A quantum dot of six unit cubes in two layers

Layer 1:
· · · ·
A B · ·

Layer 2:
· C D E
· F · ·

Layers are stacked along z, with x to the right and y up the page. Bound the lowest eigenvalue λ of the continuum −∇² in the union of A to F, with ψ = 0 on its surface. Then bound the probabilities of some well-occupied cubes.

Bounds, including those on probabilities, are rounded outwards (lower ones down, upper ones up). Gaps and the probabilities' ranges come from the printed bounds.

Enlarging the dot lowers λ, so the enclosing 4×2×2 box gives λ ≥ π²(1/16 + 1/4 + 1/4) ≥ 5.551. The ball of the same volume 6, with a radius just under 1.1273, lies lower too (Faber–Krahn), so λ ≥ π²/1.1273² ≥ 7.766. Along a wall-to-wall chord of length ℓ, the kinetic energy is at least π²/ℓ² per unit probability. Summed over the axis-parallel chords through a point, 1/ℓ² is 1/9 + 1/4 + 1 = 49/36 in C; 1/4 + 1/4 + 1 = 3/2 in B and F; 1/9 + 1 + 1 = 19/9 in D and E; 1/4 + 1 + 1 = 9/4 in A. So λ ≥ 49π²/36 ≥ 13.43.

A plane section, which costs at least its own lowest level (certified separately), can replace two of the chords. Each cube then pays for its section and for the chord normal to it.

normal | sections and their lower bounds | a cheapest cube | λ ≥
x | BCF 9.58; A, D, E 19.73 | C: 9.58 + π²/9 | 10.67
y | ABF 9.58; CDE 10.96 | F: 9.58 + π²/4 | 12.04
z | CDEF 9.35; AB 12.33 | F: 9.35 + π²/4 | 11.81

The inscribed 3×1×1 box CDE gives λ ≤ 19π²/9 ≤ 20.84. A better trial state mixes the normalized ground states of four boxes, each extended by zero: u₁ on CDE (3×1×1, level 20.84), u₂ on AB (2×1×1, level 22.21), u₃ on BF (1×1×2, level 22.21) and u₄ on CF (1×2×1, level 22.21). Where they overlap, (∫uᵢuⱼ, ∫∇uᵢ·∇uⱼ) is (0.214, 2.89) for u₁u₄; (0.360, 5.34) for u₂u₃ and u₃u₄. These are rounded to the safe side, and ψ = 9u₁ + 6u₂ + 9u₃ + 10u₄ has ∫ψ² ≥ 440.2 and ∫|∇ψ|² ≤ 8565.73, so λ ≤ 19.46.

Hersch's method gives each shared face its own number p, and adds p∫ψ² over that face to the energy on one side and −p∫ψ² on the other, which changes nothing in total. Each cube then separates into intervals with these Robin coefficients at their ends (∞ at walls), and λ is at least the lowest cube's level. The table gives each interval's two coefficients and its ground state, with rounded constants and coordinates measured within the cube, and adds up the exact levels, each rounded down.

cube | x ends: ground state | y | z | level ≥
A | (∞, −1.9): sinh(1.80x) | (∞, ∞): sin(πy) | (∞, ∞): sin(πz) | −3.24 + 9.86 + 9.86 = 16.48
B | (1.9, ∞): sin(2.27(1−x)) | (∞, ∞): sin(πy) | (∞, −0.5): sin(1.17z) | 5.14 + 9.86 + 1.35 = 16.35
C | (∞, 1.8): sin(2.25x) | (−0.4, ∞): sin(1.26(1−y)) | (∞, ∞): sin(πz) | 5.04 + 1.59 + 9.86 = 16.49
D | (−1.8, 1.9): sinh(1.80(1−x) + 1.8) | (∞, ∞): sin(πy) | (∞, ∞): sin(πz) | −3.24 + 9.86 + 9.86 = 16.48
E | (−1.9, ∞): sinh(1.80(1−x)) | (∞, ∞): sin(πy) | (∞, ∞): sin(πz) | −3.24 + 9.86 + 9.86 = 16.48
F | (∞, ∞): sin(πx) | (∞, 0.4): sin(1.79y) | (0.5, ∞): sin(1.84(1−z)) | 9.86 + 3.20 + 3.37 = 16.43

Hence λ ≥ 16.35, set by B, which beats the planes' 12.04. Subdividing tightens this. Each row below uses the optimal p on its grid for the lower bound, and Rayleigh–Ritz with piecewise triquadratic functions for the upper one. Graded parts grow as 1:3:5 from both ends.

parts per side | numbers p | functions | lower | upper | gap/upper | time
1 | 5 | 11 | 16.45 | 18.45 | 11% | 10 ms
2 equal | 92 | 207 | 16.96 | 18.16 | 6.6% | 30 ms
4 equal | 944 | 2303 | 17.48 | 18.01 | 2.9% | 0.2 s
4 graded | 944 | 2303 | 17.61 | 17.99 | 2.1% | 0.2 s
6 graded | 3420 | 8591 | 17.77 | 17.96 | 1.1% | 0.8 s

Add a potential ±v where the ground state has probability P. As a trial state it gives λ(±v) ≤ λ ± vP, so with λ ≤ 17.96, Hersch's lower bounds on λ(+v) and λ(−v) confine P.

place | v | λ(+v) ≥ | λ(−v) ≥ | proved range of P | best trial state
F | 5 | 18.96 | 15.07 | 20.0% to 57.8% | 38.4%
C | 5 | 18.32 | 15.33 | 7.2% to 52.6% | 26.4%
B | 5 | 18.25 | 15.36 | 5.8% to 52.0% | 24.3%